Handy–Bessis bounds for the potential 2/r + r³ (three dimensions, ℓ = 3)

A particle in three dimensions has H = ½p² + V(r), with V = 2/r + r³ and ħ = m = 1. Its angular momentum is ℓ = 3. Bound the lowest level of this sector, E₀.

Bounds, including derived ones, are rounded outwards (lower ones down, upper ones up). Widths and widening factors come from the printed numbers.

The reduced radial function u obeys −0.5u″ + Uu = Eu, with U = 6r⁻² + 2r⁻¹ + r³, and vanishes at the origin like r⁴. The lowest state has no node, so μₜ = ∫rᵗ Gu dr, with G = r⁴, are the moments of a positive measure. For a test function Gh, (H − E)Gh = GR with
  R = −0.5h″ − 4r⁻¹h′ + (r³ + 2r⁻¹ − E)h.
At E = E₀, ∫GRu dr = 0. Taking h = rᵗ gives
  μₜ₊₃ − Eμₜ + 2μₜ₋₁ − 0.5t(t + 7)μₜ₋₂ = 0
With μ₀ = 1, in terms of E, μ₁, μ₋₁ and μ₂,
  μ₃ = E − 2μ₋₁
  μ₄ = −2 + Eμ₁ + 4μ₋₁
  μ₅ = 9 − 2μ₁ + Eμ₂
  μ₆ = E² + 15μ₁ − 2Eμ₋₁ − 2μ₂

Their Hankel matrix must be positive, also when weighted by r⁻¹. For instance,
  μ₁μ₃ − μ₂² = Eμ₁ − 2μ₁μ₋₁ − μ₂² ≥ 0
  μ₂μ₄ − μ₃² = −E² − 2μ₂ + 4Eμ₋₁ + Eμ₁μ₂ + 4μ₂μ₋₁ − 4μ₋₁² ≥ 0
Where that fails, some h has R > 0, which the integral above forbids at E₀. At E = 9,
  h = r⁵ − 70r³ + 376r² − 764r + 557.4
  h′ = 5r⁴ − 210r² + 752r − 764
  h″ = 20r³ − 420r + 752
  R = r⁸ − 70r⁶ + 367r⁵ − 762r⁴ + 1157.4r³ − 3524r² + 8678r − 9928.6 + 4170.8r⁻¹
R is positive for r > 0, with minimum 2.3 at r ≈ 2.24. As h > 0 too, the local energy E + R/h exceeds E, and E₀ > 9 (Barta).
At E = 9.7,
  h = r⁷ + 1000r⁶ − 13600r⁵ + 74200r⁴ − 204600r³ + 288340r² − 173950r + 14580
  h′ = 7r⁶ + 6000r⁵ − 68000r⁴ + 296800r³ − 613800r² + 576680r − 173950
  h″ = 42r⁵ + 30000r⁴ − 272000r³ + 890400r² − 1227600r + 576680
  R = r¹⁰ + 1000r⁹ − 13600r⁸ + 74190.3r⁷ − 214298r⁶ + 422211r⁵ − 959890r⁴ + 2555600r³ − 4838498r² + 5332995r − 3084386 + 724960r⁻¹
R is positive for r > 0, with minimum 19 at r ≈ 1.72. Here h changes sign at r ≈ 0.0989 and 2.46. Kept only where h < 0, so that hR < 0, the test function is a trial state of energy below E, so E₀ < 9.7.
The table has the best bounds found as more moments are used, each with an exactly checked h. Diagonalization guides the search for E. The interval's width is relative to the first excitation energy in this sector, E₁ − E₀ ≈ 4.78.

moments up to | matrix size | E₀ | width | seconds
r⁴ | 3 | ≥ 2.9 | — | 0.03
r⁶ | 4 | ≥ 7.8 | — | 0.04
r⁸ | 5 | [9.23, 14.0] | 1.0 | 0.06
r¹⁰ | 6 | [9.34, 9.68] | 0.071 | 0.06
r¹² | 7 | [9.533, 9.600] | 0.014 | 0.06
r¹⁴ | 8 | [9.5703, 9.588] | 0.0037 | 0.08
r¹⁶ | 9 | [9.5703, 9.5738] | 7.3×10⁻⁴ | 0.09
r²⁰ | 11 | [9.573031, 9.573104] | 1.5×10⁻⁵ | 0.1
r²⁴ | 13 | [9.57306950, 9.5730727] | 6.7×10⁻⁷ | 0.2
r²⁸ | 15 | [9.57306993, 9.57307002] | 1.9×10⁻⁸ | 0.3

With moments up to r¹⁰: leaving out the matrix weighted by r⁻¹ widens the interval to [9.34, 9.88], by a factor of 1.6. Any positive factor may multiply both the measure and the test function, which changes the recursion. With moments up to r¹⁰, and factors scaled to the diagonalized state's size:

factor | E₀ | width
exp(−r) | [9.46, 9.65] | 0.040
exp(−3r) | [9.48, 9.607] | 0.027
exp(−8r) | [9.46, 10.08] | 0.13
exp(−0.4r²) | [9.556, 9.594] | 0.0079
exp(−r²) | [9.5711, 9.57351] | 5.0×10⁻⁴
exp(−3r²) | ≤ 10.8 | —

With the factor exp(−r²),
  R = −0.5h″ + (2r − 4r⁻¹)h′ + (r³ − 2r² + 9 + 2r⁻¹ − E)h
  μₜ₊₃ − 2μₜ₊₂ + [(2t + 9) − E]μₜ + 2μₜ₋₁ − 0.5t(t + 7)μₜ₋₂ = 0
At E = 9.57,
  h = r⁵ − 5.5r⁴ + 7r³ − 2.5r² + 9.6r + 19.97
  h′ = 5r⁴ − 22r³ + 21r² − 5r + 9.6
  h″ = 20r³ − 66r² + 42r − 5
  R = r⁸ − 7.5r⁷ + 18r⁶ − 7.07r⁵ − 24.265r⁴ − 2.22r³ + 86.485r² − 96.272r + 30.3171 + 1.54r⁻¹
R is positive for r > 0, with minimum 0.0063 at r ≈ 1.05. Also h > 0, so E₀ > 9.57.
At E = 9.62,
  h = r³ − 6.9r − 5
  h′ = 3r² − 6.9
  h″ = 6r
  R = r⁶ − 2r⁵ − 6.9r⁴ + 14.18r³ + 12r² − 24.522r − 10.7 + 17.6r⁻¹
R is positive for r > 0, with minimum 0.024 at r ≈ 1.21. Here h changes sign at r ≈ 2.93, so E₀ < 9.62.

moments up to | E₀ with this factor | width | seconds
r⁴ | ≥ 9.24 | — | 0.02
r⁶ | [9.30, 9.603] | 0.063 | 0.04
r⁸ | [9.5705, 9.602] | 0.0066 | 0.05
r¹⁰ | [9.5711, 9.57351] | 5.0×10⁻⁴ | 0.05
r¹² | [9.57300, 9.57318] | 3.8×10⁻⁵ | 0.06
r¹⁴ | [9.5730658, 9.573078] | 2.6×10⁻⁶ | 0.08
r¹⁶ | [9.5730691, 9.57307015] | 2.2×10⁻⁷ | 0.1

Together, these bounds put E₀ in [9.57306993, 9.57307002].

Perturbation theory about the Coulomb potential −12/r, whose lowest state is r⁴ exp(−3r), multiplies that state by 1 + h₁ + h₂ + …, with
  h₁ = (378r − 55r² − 22r³ − 9r⁴)/108
  h₂ = (44642710r² − 11497640r³ − 3090465r⁴ − 769356r⁵ + 600390r⁶ + 144180r⁷ + 25515r⁸)/7348320
Its partial sums, of the terms as rounded, compare with the best bounds on E₀ as follows.

order | energy term | sum | (sum − nearer bound)/(E₁ − E₀)
0 and 1 | 127/12 ≈ 10.58 | 10.58 | 0.21
2 | ≈ −5.68 | 4.90 | −0.98
3 | ≈ 66.43 | 71.33 | 13

Let E* be the lowest level for ℓ = 4. With test functions r⁵ exp(−r²) h,
  R = −0.5h″ + (2r − 5r⁻¹)h′ + (r³ − 2r² + 11 + 2r⁻¹ − E)h
  μₜ₊₃ − 2μₜ₊₂ + [(2t + 11) − E]μₜ + 2μₜ₋₁ − 0.5t(t + 9)μₜ₋₂ = 0
  μ₃ = −11 + E − 2μ₋₁ + 2μ₂
  μ₄ = −24 + 2E − 13μ₁ + Eμ₁ + μ₋₁ + 4μ₂
  μ₅ = −37 + 4E − 28μ₁ + 2Eμ₁ + 2μ₋₁ − 7μ₂ + Eμ₂
At E = 11.59,
  h = r⁵ − 4r⁴ − 2r³ + 12r² + 2.06r + 37.96
  h′ = 5r⁴ − 16r³ − 6r² + 24r + 2.06
  h″ = 20r³ − 48r² − 12r + 24
  R = r⁸ − 6r⁷ + 6r⁶ + 25.41r⁵ − 49.58r⁴ − 19.98r³ + 65r² + 62.9046r − 150.2764 + 65.62r⁻¹
R is positive for r > 0, with minimum 0.0068 at r ≈ 1.64. Also h > 0, so E* > 11.59.
At E = 11.66,
  h = r³ + 10r² − 34r − 10
  h′ = 3r² + 20r − 34
  h″ = 6r + 20
  R = r⁶ + 8r⁵ − 54r⁴ + 63.34r³ + 55.4r² − 43.56r − 171.4 + 150r⁻¹
R is positive for r > 0, with minimum 0.25 at r ≈ 1.38. Here h changes sign at r ≈ 2.90, so E* < 11.66.
Moments up to r¹⁶ put E* in [11.59390184, 11.5939029], and E* − E₀ in [2.02083182, 2.02083297].